Stability against breakup of t π⁺ K⁻ π⁻

Four point charges move in continuous three-dimensional space, with H = Σ pᵢ²/2mᵢ + Σᵢ<ⱼ qᵢqⱼ/rᵢⱼ and ħ = 1. Particles 1 to 4 are t, K⁻, π⁺, π⁻, with charges +1, −1, +1, −1 and masses 26.58, 4.672, 1.321, 1.321 in muon masses, so that energies are in muonic hartree. Only Coulomb forces act, and nothing decays. E is the bottom of the spectrum, at zero total momentum. Labels such as 12 name groups of particles. Is there a bound state, and by how much?

All bounds are rounded outwards (lower ones down, upper ones up). Percentages come from the printed numbers and, except the first trial function's, are rounded down.

By the HVZ theorem the continuum starts at the lowest breakup into two fragments. A trial energy proves binding only against lower bounds on those. A fragment with no attraction counts as 0, and a pair with attraction −g/r and ν = 1/mᵢ + 1/mⱼ has −g²/(2ν). Triples are bounded below by a verified local energy (Barta) or by their pairs. Upper bounds come from Gaussians or from their own breakups. Rounded outwards:
12 (t K⁻): g = 1, ν = 1/26.58 + 1/4.672, energy [−1.986782, −1.986781]
14 (t π⁻): g = 1, ν = 1/26.58 + 1/1.321, energy [−0.629228, −0.629227]
23 (K⁻ π⁺): g = 1, ν = 1/4.672 + 1/1.321, energy [−0.514911, −0.514910]
34 (π⁺ π⁻): g = 1, ν = 1/1.321 + 1/1.321, energy −0.33025
123 (t K⁻ π⁺): [−1.989780, −1.986781], not shown to be below its pair 12
124 (t K⁻ π⁻): [−1.989700, −1.986781], not shown to be below its pair 12
134 (t π⁺ π⁻): [−0.630020, −0.629227], not shown to be below its pair 14
234 (K⁻ π⁺ π⁻): [−0.515765, −0.514910], not shown to be below its pair 23

The breakups are:
fragments | their charges | energy
12 + 34 | 0, 0 | [−2.317032, −2.317031]
124 + 3 | −1, +1 | [−1.989700, −1.986781]
123 + 4 | +1, −1 | [−1.989780, −1.986781]
14 + 23 | 0, 0 | [−1.144139, −1.144137]
134 + 2 | +1, −1 | [−0.630020, −0.629227]
234 + 1 | −1, +1 | [−0.515765, −0.514910]
13 + 24 | +2, −2 | 0
The lowest is 12 + 34.

A first trial function is exp(−Σ aᵢⱼrᵢⱼ²), with a₁₂ = 4.5, a₁₄ = 0.0030, a₂₃ = 0.0020, a₃₄ = 0.12 and the rest zero. Its kinetic energy is (3/2)Σaν ≈ (3/2)(4.5 × 0.2517 + 0.0030 × 0.7946 + 0.0020 × 0.9710 + 0.12 × 1.514) ≈ 1.978. Each ⟨1/r⟩ is √(8/(πΩ)), where Ω is the pair's resistance in a network of conductances aᵢⱼ: Ω₁₂ = 0.2222, Ω₁₃ = 203.0, Ω₁₄ = 201.4, Ω₂₃ = 203.0, Ω₂₄ = 201.4, Ω₃₄ = 8.251. The potential energy is −3.385 + 0.1120 − 0.1124 − 0.1120 + 0.1124 − 0.5555 ≈ −3.941. The total, about −1.963, is 15% short of −2.317032.

Sums of such Gaussians, with every aᵢⱼ locally optimized as a random search adds terms, under a growing cap on their widths, give in ball arithmetic the upper bounds U. Margins are relative, and rounded down.
Gaussians | U | margin below −2.317032 | seconds
1 | −1.9633 | −15.3% | 0.1
3 | −2.2434 | −3.18% | 0.5
8 | −2.3100 | −0.304% | 1.4
20 | −2.316283 | −0.0324% | 3.6
60 | −2.316902 | −0.00562% | 7.4
200 | −2.316962 | −0.00303% | 23

The best U stays 6.9×10⁻⁵ above the fragments' upper bound, with ⟨r₂₄⟩ = 84 in the last trial state. So no binding is found, though these bounds don't exclude it. A separate splitting of H into triples gives E ≥ −2.3422, so the binding energy is at most 0.0252.